Consistent marginals for the spin-3/2 XY chain

Each site n ∈ ℤ has a spin Sₙ of length 3/2 (ħ = 1), and

H = Σₙ [−SˣₙSˣₙ₊₁ − 0.75 SʸₙSʸₙ₊₁].

Bound the ground-state energy per site, e, by requiring a cluster's density matrix to look translation invariant.

Gaps and percentages come from the printed, rounded numbers, unless stated otherwise.

On S₁S₂S₃, sharing each term equally among its copies gives

K = −(1/2) (Sˣ₁Sˣ₂ + Sˣ₂Sˣ₃) − (3/8) (Sʸ₁Sʸ₂ + Sʸ₂Sʸ₃),

whose translates add up to H. The sectors of K begin at −2.3632 for even parity of the number of steps down from all spins up and −2.3632 for odd. So e ≥ −2.3632 (bounds are verified and rounded outwards). Averaged over translations, the true state has the same reduced density matrix (marginal) on S₁S₂ and S₂S₃, and minimizing ⟨K⟩ under that condition raises the bound to −2.3481. To see what matters, each row below requires one more operator to have the same mean on all its copies in the cluster. Each was picked for its gain and simplicity, from up to 13 tried at that step. Any last rows that gained almost nothing are left out.

operator | copies' means in the previous optimal density matrix | e ≥ | part of the full gain so far | lost if only this row is dropped (from unrounded values)
(Sˣₙ)² | 2.135, 2.075, 2.135 | −2.3505 | 84% | 56%
(Sᶻₙ)² | 0.689, 0.733, 0.689 | −2.3495 | 91% | 2%
(Sᶻₙ)²(Sˣₙ₊₁)² | 1.470, 1.484 | −2.3492 | 93% | 2%
(Sˣₙ)²(Sᶻₙ₊₁)² | 1.485, 1.471 | −2.3489 | 95% | 2%

The multipliers of these conditions add terms that cancel between translates. Rounded, they give the certificate

K′ = −0.5 Sˣ₁Sˣ₂ − 0.5 Sˣ₂Sˣ₃ − 0.375 Sʸ₁Sʸ₂ − 0.375 Sʸ₂Sʸ₃ + 0.16 (Sˣ₁)² − 0.32 (Sˣ₂)² + 0.16 (Sˣ₃)² + 0.08 (Sᶻ₁)² − 0.16 (Sᶻ₂)² + 0.08 (Sᶻ₃)² − 0.04 (Sᶻ₁)²(Sˣ₂)² + 0.04 (Sᶻ₂)²(Sˣ₃)² + 0.04 (Sˣ₁)²(Sᶻ₂)² − 0.04 (Sˣ₂)²(Sᶻ₃)².

The sectors of K′ begin at −2.34941 for even parity and −2.34941 for odd. So e ≥ −2.3495. The last row's −2.3489 uses the multipliers before rounding, and the full −2.3481 uses all the conditions, in separate certificates.

Matrix-product states of bond dimension χ give e ≤ −2.321 (χ = 2), −2.3232 (χ = 4) and −2.3233 (χ = 8 to 32). The best product state found has −2.2500, so the correlation energy is about 0.0733. The table's three lower bounds impose no condition, equal means for the terms of H, and equal marginals. The gap from the third to −2.3233 is given relative to the correlation energy.

cluster | states | no condition | terms of H | marginals | gap | time
S₁S₂ | 16 | −2.514 | −2.514 | −2.514 | 260% | 0.02 s
S₁S₂S₃ | 64 | −2.3632 | −2.3632 | −2.3481 | 34% | 0.04 s
S₁…S₄ | 256 | −2.3493 | −2.336 | −2.3319 | 12% | 0.8 s

Hence −2.3319 ≤ e ≤ −2.3233. The lower bound comes from the marginals on S₁…S₄, by a separate certificate that is not printed. On S₁…S₄, operators outside H close 32% of the gap left at −2.336.

uncertified mean | optimum on 3 spins | on 4 | trial state
SˣₙSˣₙ₊₁ | 2.056 | 2.103 | 2.149
SʸₙSʸₙ₊₁ | 0.390 | 0.306 | 0.232
(Sˣₙ)² | 2.101 | 2.139 | 2.173
(Sᶻₙ)² | 0.718 | 0.725 | 0.731
(Sᶻₙ)²(Sˣₙ₊₁)² | 1.479 | 1.523 | 1.561
(Sˣₙ)²(Sᶻₙ₊₁)² | 1.479 | 1.523 | 1.561

The optimum has entropy 1.00 bits on S₁S₂S₃ but 1.40 on S₁S₂, a drop that no translation-invariant state can have. On S₁…S₄ the drop is 1.3 bits.

With coefficient g on O = SʸₙSʸₙ₊₁, equal marginals within S₁S₂S₃ and freshly optimized trial states with χ ≤ 16 give:

g | e ≥ | e ≤ | product state | gap | ⟨O⟩ at the optimum | in the trial state
−0.375 | −2.2684 | −2.2663 | −2.2500 | 13% | 0.107 | 0.090
−0.75 | −2.3481 | −2.3233 | −2.2500 | 34% | 0.390 | 0.232
−1.125 | −2.728 | −2.657 | −2.531 | 56% | 1.746 | 2.054
−1.5 | −3.481 | −3.458 | −3.375 | 28% | 2.134 | 2.180
−2.25 | −5.1226 | −5.1147 | −5.0625 | 15% | 2.217 | 2.225